Bound states of a network with nine attractive vertices and three leads

The wires are HI, KN of length 1; AB, AC, BD, EF, EG, GH, HJ, HK of length 2; BC, DE, KL, KM, MN of length 3. Half-infinite leads start at E, J and L. A continuous ψ has the energy ∫ψ′² + Σαψ(vertex)², with α = −1 at A, C, D, E, G, J, L, M and N; α = 0 at B, F, H, I and K. Count the levels λ = −κ² below the continuum, and bound them.

Bounds on λ and κ are rounded outwards (lower ones down, upper ones up), and for the supersolution κ coth κℓ is rounded down and κ/sinh κℓ up. Percentages and factors come from the printed bounds, and are rounded up.

For given vertex values, named after the vertices, the least energy is approached with ψ linear on the wires and nearly constant on the leads:

4B²/3 − C²/6 − D²/6 + E²/3 + F²/2 + 5H²/2 + I² − J²/2 + 13K²/6 − 2L²/3 − M²/3 + N²/3 − AB − AC − 2BC/3 − BD − 2DE/3 − EF − EG − GH − 2HI − HJ − HK − 2KL/3 − 2KM/3 − 2KN − 2MN/3
= (1/2)(F − E)² + (I − H)² − (1/2)(J + H)² − (2/3)(L + K/2)² − (1/6)(C + 3A + 2B)² + (3/2)(A + B/3)² + (11/6)(B − 3D/11)² − (10/33)(D + 11E/10)² + (1/5)(E − 5G/2)² − (5/4)(G + 2H/5)² + (11/5)(H − 5K/22)² + (293/132)(K − 44M/293 − 132N/293)² − (337/879)(M + 425N/337)² + (166/337)N².

With six negative squares, there are exactly six negative levels.

Cutting every wire at its midpoint lowers all levels, and forcing ψ = 0 at a vertex's neighbours raises the lowest. Either way, each attractive vertex is left at the centre of a star, whose κ solves one equation.

vertex | cut star | pinned star
A, G | κ[2 tanh(κ)] = 1, κ ≤ 0.772 | unbound: Σ1/ℓ = 1 ≥ 1
C, D | κ[tanh(κ) + tanh(3κ/2)] = 1, κ ≤ 0.714 | κ[coth(2κ) + coth(3κ)] = 1, κ ≥ 0.323
E | κ[1 + 2 tanh(κ) + tanh(3κ/2)] = 1, κ ≤ 0.424 | unbound: Σ1/ℓ = 4/3 ≥ 1
J | κ[1 + tanh(κ)] = 1, κ ≤ 0.64 | κ[1 + coth(2κ)] = 1, κ ≥ 0.398
L | κ[1 + tanh(3κ/2)] = 1, κ ≤ 0.587 | κ[1 + coth(3κ)] = 1, κ ≥ 0.47
M | κ[2 tanh(3κ/2)] = 1, κ ≤ 0.661 | κ[2 coth(3κ)] = 1, κ ≥ 0.429
N | κ[tanh(κ/2) + tanh(3κ/2)] = 1, κ ≤ 0.816 | unbound: Σ1/ℓ = 4/3 ≥ 1

So −0.666 ≤ λ₁ ≤ −0.220.

For given vertex values, the least energy plus κ²∫ψ² is a quadratic form. Its matrix Q has the diagonal α + κ×(leads) + Σκ coth κℓ and the off-diagonals −κ/sinh κℓ. At κ = 0.66, (κ coth κℓ, κ/sinh κℓ) is (1.141, 0.931) for ℓ = 1; (0.761, 0.380) for ℓ = 2; (0.685, 0.186) for ℓ = 3. Rounded down and applied to (19, 6, 20, 6, 2, 1, 3, 1, 1, 1, 1, 1, 2, 2), Q gives

A: 0.522×19 − 0.380×(6 + 20) = 0.038
B: 2.207×6 − 0.380×(19 + 6) − 0.186×20 = 0.022
C: 0.446×20 − 0.380×19 − 0.186×6 = 0.584
D: 0.446×6 − 0.380×6 − 0.186×2 = 0.024
E: 1.867×2 − 0.186×6 − 0.380×(1 + 3) = 1.098
F: 0.761×1 − 0.380×2 = 0.001
G: 0.522×3 − 0.380×(2 + 1) = 0.426
H: 3.424×1 − 0.380×(3 + 1 + 1) − 0.931×1 = 0.593
I: 1.141×1 − 0.931×1 = 0.21
J: 0.421×1 − 0.380×1 = 0.041
K: 3.272×1 − 0.380×1 − 0.186×(1 + 2) − 0.931×2 = 0.472
L: 0.345×1 − 0.186×1 = 0.159
M: 0.370×2 − 0.186×(1 + 2) = 0.182
N: 0.826×2 − 0.931×1 − 0.186×2 = 0.349

Such a positive vector with no negative row (a supersolution) makes Q positive semidefinite, so λ₁ ≥ −0.4356. In general Q has one negative pivot for each level below −κ². Take the pivots from A to N.

At κ = 0.652 they are 0.511, 1.90, 0.031, 0.067, 1.31, 0.644, 0.381, 3.02, 0.850, 0.343, 3.17, 0.319, 0.346, 0.359, and at 0.651 the negative one is F's −1.4, so −0.4252 ≤ λ₁ ≤ −0.4238.
At κ = 0.577 they are 0.409, 1.62, −0.310, 0.293, 1.45, 0.592, 0.275, 2.63, 0.768, 0.192, 2.91, 0.176, 0.212, 0.0037, and at 0.576 the negative ones are C's −0.32 and N's −0.0034, so −0.3330 ≤ λ₂ ≤ −0.3317.
At κ = 0.519 they are 0.336, 1.38, −0.705, 0.182, 1.13, 0.512, 0.133, 1.76, 0.568, −0.0055, 9.40, 0.081, 0.129, 0.050, and at 0.518 the negative ones are C's −0.71, J's −0.015 and N's −0.17, so −0.2694 ≤ λ₃ ≤ −0.2683.
At κ = 0.473 they are 0.282, 1.15, −1.21, 0.107, 0.732, 0.385, −0.143, 4.30, 0.858, 0.060, 2.67, −0.017, 0.070, 0.018, and at 0.472 the negative ones are C's −1.2, G's −0.16, L's −0.019 and N's −0.14, so −0.22373 ≤ λ₄ ≤ −0.22278.
At κ = 0.455 they are 0.262, 1.05, −1.49, 0.079, 0.450, 0.206, −1.04, 3.15, 0.771, 0.0018, −1.27, 0.022, −0.021, 10.4, and at 0.454 the negative ones are C's −1.5, G's −1.3, J's −0.0011, L's −0.035 and N's −1.9, so −0.20703 ≤ λ₅ ≤ −0.20611.
At κ = 0.353 they are 0.161, 0.291, −10.1, −0.064, 2.18, 0.483, 0.044, −2.04, 1.51, 0.0051, 1.59, −0.246, −0.140, 1.24, and at 0.352 the negative ones are C's −10, D's −0.065, H's −2.3, J's −0.0030, L's −0.22 and M's −0.12, so −0.12461 ≤ λ₆ ≤ −0.12390.

Against those upper bounds, κ² of the deepest cut stars overstates the binding energies by at most 58%, 80%, a factor of 2.3, a factor of 2.3, a factor of 2.5 and a factor of 3.6, and the supersolution, with κ set just above the numerical ground state's, overstates the first by at most 2.8%.